Eight s and d bosons between the U(5) and SU(3) limits: the lowest L = 4 level

In the interacting boson model of a nucleus, eight bosons occupy one s and five d states. With n_d the number of d bosons, d̃_m = (−1)^m d_(−m) and T_k = [d† × d̃] coupled to rank k,
H = 6 n_d − Q·Q, Q = d†s + s†d̃ − (√7/2) T₂,
in units of the quadrupole strength. Bound E, the lowest energy with angular momentum L = 4.

After allowing for any numerical error, bounds are rounded outwards (lower ones down, upper ones up), and gaps come from the printed numbers. In the pair matrices, diagonal elements are rounded down, and the others away from zero.

Q is a generator of SU(3), and Q·Q = C/2 − 3L(L + 1)/8, with the Casimir C = λ² + μ² + λμ + 3λ + 3μ. So at L = 4, H = f − 0.5 C, with f = 6 n_d + 7.5, and E is at least the sum of the parts' minima. This L needs n_d ≥ 2, so f ≥ 19.5. With C ≤ 16·19 (at λ = 16, μ = 0), E ≥ 19.5 − 152 ≥ −132.50.

H is also a sum over 28 pairs, once one-body terms are shared among 7 partners. On the pair states (s², d²) of spin 0, (sd, d²) of spin 2 and d² of spin 4, the pair Hamiltonian, rounded so that its lowest eigenvalues can only fall, is [−1.4286, −4.4722; −4.4722, −2.5715], [−2.25, 3.7417; 3.7417, 1.6785] and −0.0715, with lowest eigenvalues ≥ −6.5087, −4.5117 and −0.0715. So E ≥ 28·(−6.5087) ≥ −182.25. Fixing ⟨L·L⟩ = 20 gives −116.23. That optimum is no state, since its unrounded moments give ⟨|d†s − s†d̃|²⟩ ≈ −58 and ⟨T₃·T₃⟩ ≈ −9.6.

Squares of one-body operators can't be negative, so they can be subtracted from H first, as can any multiple of L·L − 20, which vanishes in this sector. The best choice, rounded, is O₁†·O₁ + 0.4479 (L·L − 20), with O₁ = −0.113 d†s + 0.164 s†d̃ + 0.021 (√7/2) T₂. The pair matrices become [−1.1269, −4.3893; −4.3893, 2.346], [−2.3668, 3.7397; 3.7397, 3.9104] and −4.1109, with lowest eigenvalues ≥ −4.1108, −4.1105 and −4.1109. So E ≥ 28·(−4.1109) ≥ −115.11. Unrounded, the bound is −115.10. Reoptimized, it falls to −115.35 without the squares of rank 2, while any other one kind can be left out to these digits.

The lowest L = 4 states of the three symmetry limits, and diagonalization (75 states), give upper bounds. The relaxations' moments are uncertified.
source | bound on E | ⟨n_d⟩ | ⟨n_d²⟩ | ⟨Q·Q⟩
U(5) vibrator | ≤ −48.49 | 2.00 | 4.00 | 60.50
O(6) γ-soft rotor | ≤ −78.29 | 3.67 | 15.25 | 100.29
SU(3) rotor | ≤ −113.29 | 5.20 | 28.82 | 144.50
diagonalization | ≤ −114.76 | 4.71 | 24.00 | 143.00
with squares (30 ms) | ≥ −115.10 | 4.59 | 26.13 | 142.62
pairs and L·L (20 ms) | ≥ −116.23 | 4.21 | 33.67 | 141.48
So −115.10 ≤ E ≤ −114.76, with the lower bound from the unrounded squares, which aren't printed. Relative to the quadrupole energy 143.00, the gaps are 12% for the separate Casimirs, 1.0% for pairs with ⟨L·L⟩ fixed and 0.24% with squares. Those last two fix only the mean of L·L, and mixing 5/68 of the true L = 16 level into the L = 0 one meets that at the energy (5/68)·(−2.00) + (63/68)·(−123.83) ≈ −114.87, which no positivity condition could exclude.

Two lower bounds and the upper bound, for even L up to 8:
L | Casimirs | with squares | E ≤
0 | −152.00 | −124.06 | −123.83
2 | −143.75 | −121.37 | −121.10
4 | −132.50 | −115.10 | −114.76
6 | −118.25 | −105.25 | −104.81
8 | −101.00 | −91.81 | −91.29
E(2) − E(0) lies between 2.46 and 2.96, and the ratio [E(4) − E(0)]/[E(2) − E(0)] between 3.02 and 3.69, which excludes a harmonic vibrator's 2.